Two-sided bounds on the π ionization energies of OHCHCHCHCHCHCHBH₂

C₆H₉BO is the planar all-trans zigzag OH–CH–CH–CH–CH–CH–CH–BH₂, numbered 1 to 8 in that order. Its chain bonds lie in the yz plane at ±30° to +y, with the even atoms towards +z, and all its angles are 120°, with the zigzag continued by the H on O1. It has O1–C2 = 1.34, C2–C3 = 1.36, C3–C4 = 1.44, C4–C5 = 1.37, C5–C6 = 1.44, C6–C7 = 1.37, C7–B8 = 1.53, O–H = 0.97, C–H = 1.09 and B–H = 1.19 Å. Ĥ is the Coulomb Hamiltonian of 8 π electrons (50 more are frozen) in 8 orbitals: π₁² π₂² π₃² π₄² of Hartree–Fock (RHF) in cc-pVDZ, and the 4 virtual π combinations closest to the STO-3G space. Its rounded integrals define a finite-basis problem, not the continuum one. Energies are in eV, with totals counted from E(RHF) = −331.946 Eh. The Fock levels are π₁ −16.18 (75% on O1), π₂ −12.56, π₃ −10.36, π₄ −7.49 (23% on C5), π₅ 3.65 (25% on B8), π₆ 6.83 (32% on B8), π₇ 9.70 and π₈ 11.54 (24% on C6). Percentages are uncertified weights of orbitals on atoms and, below, of vectors in excitations i → a of the RHF determinant (only the largest are listed).

ψ is the lowest of 1764 ¹A′ states (in Cs). Bound the vertical ionization energies I₁ ≤ I₂ ≤ …, counted within each symmetry, to ²A″ states of C₆H₉BO⁺ in the same orbitals, with trial spaces of up to n + 1 holes and n particles (1h, 2h1p, …) and sharp floors under higher levels. Bounds are rounded outwards. Widths are taken from the printed bounds; other table entries, intermediate steps and diagnostics use unrounded values.

As exceptions, the intervals for I + ε and comparisons between bounds come from the printed numbers. In the tables, the Ritz value θ₁ is an upper bound, and so is rounded up.

A converged Temple bound fixes ψ's energy at −1.9402. Counted from there, Ritz values θ_j are upper bounds on I_j. Let W be the Gram matrix of their residuals, with W₁₁ = σ₁². Let β_m be level m + 1, rounded down after an untimed diagonalization and proved by a Cholesky factorization, so that I_(m+1) ≥ β_m. If θ_m < β_m, the eigenvalues of the m×m matrix θ_j δ_jk − W_jk/√((β_m − θ_j)(β_m − θ_k)) are lower bounds on I₁ to I_m (Lehmann; Temple for m = 1).

²A″ has 2352 states, beginning with 89% π₄ hole, 78% π₃ hole, 71% π₂ hole and 57% π₄² → π₅, and β₁ = 9.99, β₂ = 11.65 and β₃ = 12.37. The bare π₄ hole has θ = 7.490 + 1.940, and 27% of its variance is from 2h1p terms; its largest part is 9.3% π₃ π₄ → π₅. At 3h2p, θ₁ = 7.709, θ₂ = 10.117, W₁₁ = 2.824, W₂₂ = 4.112 and |W₁₂| = 0.1957. Temple gives I₁ ≥ 7.709 − 2.824/(9.99 − 7.709) ≈ 6.47. For m = 2 the diagonal is 7.709 − 2.824/3.941 = 6.99 and 10.117 − 4.112/1.533 = 7.43, and the coupling 0.1957/√(3.941×1.533) = 0.0796, so I₁ ≥ 6.97 and I₂ ≥ 7.44.
space | size | ms | θ₁ | σ₁ | I₁ ≥ (m = 1) | I₁ ≥ (m = 2) | I₁ ≥ (m = 3) | I₂ without β₁ | I₃ without β₂
1h | 4 | 15 | 9.43 | 5.88 | −52.19 | – | – | ≤ 12.31 | ≤ 14.50
2h1p | 68 | 16 | 8.72 | 4.94 | −10.37 | −36.77 | – | [0.44, 11.15] | ≤ 12.89
3h2p | 412 | 26 | 7.71 | 1.68 | 6.47 | 6.97 | 1.98 | [7.44, 10.12] | [8.29, 11.84]
4h3p | 1176 | 190 | 7.66 | 1.06 | 7.17 | 7.36 | 7.41 | [9.33, 10.02] | [9.94, 11.70]
5h4p | 1940 | 1200 | 7.6343 | 0.171 | 7.6218 | 7.6269 | 7.6280 | [9.973, 9.992] | [11.603, 11.661]
6h5p | 2284 | 1900 | 7.6339 | 0.0696 | 7.6318 | 7.6326 | 7.6328 | [9.9875, 9.9905] | [11.6520, 11.6595]
At 5h4p, m = 3 is 2.0 times as tight as Temple. At 3h2p, m = 3 is 4.6 times looser than Temple.

The best bounds, including those from β, compare with Koopmans' theorem (ε is the Fock level, as rounded) as follows, for the distinct tabulated levels enclosed to within 2 eV:
state | largest part | I | width/I | Koopmans' −ε | I + ε
1 ²A″ | 89% π₄ hole | [7.6328, 7.6339] | 0.014% | 7.49 | [0.1428, 0.1439]
2 ²A″ | 78% π₃ hole | [9.99, 9.9905] | 0.0050% | 10.36 | [−0.3700, −0.3695]
3 ²A″ | 71% π₂ hole | [11.6520, 11.6595] | 0.064% | 12.56 | [−0.9080, −0.9005]